Moment hierarchy for a compass–Γ-type model on a bond-depleted simple cubic lattice, K = (−1, −1), Γ = 1

Spins 1/2 with Pauli matrices σ = (X, Y, Z) sit on an infinite simple cubic lattice with 1/6 of its bonds removed. Its 3D cell has two sites (A, B), and A(1,0,0) is A shifted by (1,0,0) cells. Each cell's five bonds form two symmetry classes:
class 1, K₁ = −1: x-bond A–A(1,0,0) (making chains)
class 2, K₂ = −1: y-bonds A–B, A–B(0,1,1); z-bonds A–B(0,1,0), A–B(0,0,1) (making sheets)
H = Σ K σᵞᵢσᵞⱼ + Γ Σ (σᵅᵢσᵝⱼ + σᵝᵢσᵅⱼ) counts each bond once, with Γ = 1. Here γ is the bond's own axis, and α and β are the other two. Bound the ground-state energy per site, e.

Bounds and proved ranges are rounded outwards (lower ends down, upper ends up). Gaps and percentages come from the printed numbers.

Let k₁, k₂ be the means of ⟨σᵞσᵞ⟩ over each class and g₁, g₂ those of ⟨σᵅσᵝ + σᵝσᵅ⟩ over each class. Then e = −0.5 k₁ − 2k₂ + 0.5 g₁ + 2g₂. A symmetry that permutes the bonds' axes permutes X, Y and Z with them, by a rotation that includes time reversal if the permutation is odd. One bond is diagonal in Bell states, with levels 1, 1, −3, 1. Term by term, e ≥ −(5/2) × 3 = −7.5000.

Any state bounds e from above. These repeat a unit along the given cell vectors, perhaps with commuting or disjoint gates on top, so that interval arithmetic can evaluate them on the infinite lattice.
optimized unit | repeated by | e ≤
four unentangled spins | (2,0,0) (0,1,0) (0,0,1) | −2.3409
four spins with 10 commuting gates exp(−iθSᶻSᶻ), one a bond, in local axes | (2,0,0) (0,1,0) (0,0,1) | −2.7595
one 16-site cluster | (2,1,−1) (2,−1,1) (0,1,1) | −2.6928
one 16-site cluster joined by four 4-site gates | (2,1,−1) (2,−1,1) (0,1,1) | −2.8604

The matrix ⟨P†Q⟩ over any list of operators is positive semidefinite in every state. A ground state averaged over symmetries keeps its energy, so entries can be equated under translations and 16 point operations, and many vanish or coincide by spin symmetries and time reversal. Optimizing over the remaining entries, or moments, is a semidefinite program, whose dual certificate is verified in interval arithmetic. Lists are centred on A and B, with 1 included, and reach is the sum of an operator's sites' distances from the centre, in bonds. For example, with A, A(1,0,0), B, B(0,1,0) as sites 0 to 3, the matrix's real part includes
P \ Q | X₀ | X₁ | Y₃ | iZ₀Y₂ | iZ₀Z₁
X₀ | 1 | k₁ | ⟨X₀Y₃⟩ | k₂ | (1/2)g₁
X₁ | k₁ | 1 | ⟨X₁Y₃⟩ | 0 | (1/2)g₁
Y₃ | ⟨X₀Y₃⟩ | ⟨X₁Y₃⟩ | 1 | 0 | 0
iZ₀Y₂ | k₂ | 0 | 0 | 1 | ⟨Z₁Y₂⟩
iZ₀Z₁ | (1/2)g₁ | (1/2)g₁ | 0 | ⟨Z₁Y₂⟩ | 1

rung | operators added (how many at each centre) | moments | e ≥ | relative gap to −2.8604 | uncertified k₁, k₂, g₁, g₂ | seconds
1 | X, Y, Z to reach 1 (21+15); H's own bond strings to reach 1 (18+12) | 46 | −3.7847 | 32% | 0.43, 0.52, −0.85, −1.05 | <0.1
2 | X, Y, Z to reach 2 (75+63); H's own bond strings to reach 3 (84+72) | 499 | −3.7269 | 30% | 0.46, 0.50, −0.95, −1.01 | 0.5
3 | other Pauli strings on bonds to reach 1 (36+24) | 827 | −3.1939 | 12% | 0.31, 0.43, −0.81, −0.89 | 1
4 | X, Y, Z to reach 4 (387+375) | 1543 | −3.0623 | 7.1% | 0.25, 0.42, −0.81, −0.85 | 12

Starting from rung 3's −3.1939, each group of operators is either dropped or extended by one shell, and the extensions' gains were used to choose rung 4:
operators | e ≥ if dropped | next reach (how many) | moments | e ≥ if extended
X, Y, Z | −3.6244 | 3 (189+177) | 1099 | −3.1193
H's own bond strings | −3.2066 | 5 (294+252) | 2419 | −3.1921
other Pauli strings on bonds | −3.7269 | 3 (168+144) | 2725 | −3.1251
Dropping other Pauli strings on bonds costs most, 0.533 or 160% of that rung's gap. Of the extensions that were run, that of X, Y, Z gains most, 0.0746 or 22% of that rung's gap.

Rung 4 raises the −7.5000 found by hand to −3.0623, with a separate certificate that isn't printed. So −3.0623 ≤ e ≤ −2.8604, which is 0.5195 to 0.7214 below the unentangled state's −2.3409. Diagonalizing 16 sites with periods (2,0,1) (2,0,−1) (0,2,0) gives an uncertified −2.9573. Minimizing and maximizing a mean under rung 3 and e ≤ −2.8604 bounds it too.
symmetry-averaged mean | rung 4, uncertified | best trial state | proved range
k₁ | 0.249 | 0.012 | −0.334 to 0.816
k₂ | 0.416 | 0.423 | 0.161 to 0.569
g₁ | −0.814 | −0.779 | not run
g₂ | −0.849 | −0.809 | −0.994 to −0.541

At other values of Γ, rung 3 and a state with commuting gates, its repeating unit and angles chosen afresh for each row, give these bounds, beside the rung's uncertified means:
Γ | e ≥ | e ≤ | relative gap | k₁ | k₂ | g₁ | g₂
0.25 | −1.6674 | −1.3842 | 20% | 0.38 | 0.52 | −0.69 | −0.69
0.5 | −2.1382 | −1.8082 | 18% | 0.36 | 0.48 | −0.75 | −0.81
0.75 | −2.6550 | −2.2777 | 17% | 0.33 | 0.45 | −0.79 | −0.86
1.25 | −3.7454 | −3.2480 | 15% | 0.29 | 0.41 | −0.83 | −0.90
1.5 | −4.3048 | −3.7409 | 15% | 0.28 | 0.39 | −0.84 | −0.91
2 | −5.4381 | −4.7349 | 15% | 0.27 | 0.37 | −0.86 | −0.93